Ground state of 19 particles with the Riesz repulsion 1/r² on an open cylinder

19 identical classical particles lie on the cylinder ρ = 1, 0 ≤ z ≤ 1 (ρ is the distance from the z axis). Each of the 171 pairs adds v = 1/r², with r the straight-line distance. Enclose the lowest energy E₀ over all configurations.

Bounds are rounded outwards (lower ones down, upper ones up) after allowing for numerical error, which can move even a round value. Gaps come from the printed bounds.

The tangent in r² at r = 1.62 gives v ≥ 0.76207 − 0.1452r² (rounded outwards). All points lie in a ball of squared radius 1.25, so Σ_pairs r² ≤ 451.25, and E₀ ≥ 64.7. A regular 19-gon at ρ = 1 has the distances 0.329, 0.649, 0.952, 1.228, 1.471, 1.674, 1.832, 1.939, 1.993. Unrounded, they give v = 9.228, 2.371, 1.104, 0.6627, 0.4619, 0.3567, 0.2981, 0.2660, 0.2517, so E₀ ≤ 286.

The best of 600 numerical descents (point group C1), with its particles grouped by place on the meridian, and with distances and energies from the unrounded positions:
particles | ρ | z | azimuths φ (°) | nearest r | Σv within
9 | 1 | 0 | 22 62 102 142 182 222 262 302 342 | 0.684 | 30.00
10 | 1 | 1 | 0 36 72 108 144 180 216 252 288 324 | 0.618 | 41.25
Pairs between rows add 40.25. The total, verified and rounded up, gives E₀ ≤ 111.50.

Let K(x, x′) = Σ_m K_m(s, s′) cos m(φ − φ′), s being the place on the meridian. If each K_m is a positive semidefinite form in a few functions of s, then Σ_ij K, with i = j included, is a sum of squares. Subtracting it and sharing the one-body terms among the pairs gives E₀ ≥ 171 min [v − 2K(x, x′) + W(x) + W(x′)] with W = −K(x, x)/18. With functions adapted to the trial configuration above, a semidefinite program picks K at sampled positions, and the minimum is then bounded rigorously on small cells that cover all positions. Its dual, the relaxed optimum, is a pair distribution that no configuration need have. The table gives its (uncertified) particle count and mean z in zones cut midway between the rows above. Gaps are relative to 19a|v′(a)| = 99.5, with a = 0.618 the median nearest distance.
functions for m = 0, 1, … | relaxed optimum | lower bound | gap | seconds
3 2 1 1 | 9.68 at ≈0, 9.32 at 1 | 83.3 | 28% | 7.7
4 2 2 2 2 1 | 9.51 at 0.02, 9.49 at 0.98 | 102.58 | 9.0% | 7.6
5 4 3 3 3 3 2 2 | 9.5 at ≈0, 9.5 at 1 | 110.80 | 0.70% | 8.8
6 5 5 5 5 4 4 4 3 3 2 2 | 9.5 at ≈0, 9.5 at 1 | 111.03 | 0.47% | 10
8 7 7 7 7 6 6 6 6 5 5 4 4 3 3 2 | 9.5 at ≈0, 9.5 at 1 | 111.08 | 0.42% | 11

A harmonic costs nothing on a thin ring where its own sum vanishes. On the trial's largest row, the unrounded angles give Σ_ij cos m(φ − φ′) = 1×10⁻⁵, 0, 0, 0, 0, 0, 0, 0, 0.0009, 100, 0.001, 2×10⁻⁸, 0, 0 for m = 1 to 14. Of the best kernel's gap of 0.42 (with shares from unrounded values), 69% is the trial's Σ_ij K, led by m = 0 (68%). Passing from sampled positions to whole cells loses 3%, and the rest is pairs above the minimum.

The number n of particles with z < 0.5 is 9 in the trial and 9.5 in the best kernel's relaxed optimum. Once n is fixed, pairs with two, one or no particles there can have separate minima. For n = 9 a new kernel gives 36 × 0.48641 + 90 × 0.69603 + 45 × 0.69621 ≥ 111.48. One more kernel is made for n = 0 to 8 together and one for n = 10 to 19 together (26 s in all), and each n takes the best bound from any kernel, the earlier ones included:
n | E, at least
0 to 6 | 117.53
7 | 115.45
8 | 113.36
9 | 111.48
10 | 111.39
11 | 113.09
12 to 19 | 114.58
Bounds above 111.50 rule out all but n = 9 and 10 for a ground state. In all, 111.39 ≤ E₀ ≤ 111.50, a gap of 0.11% against the tangent's 47%.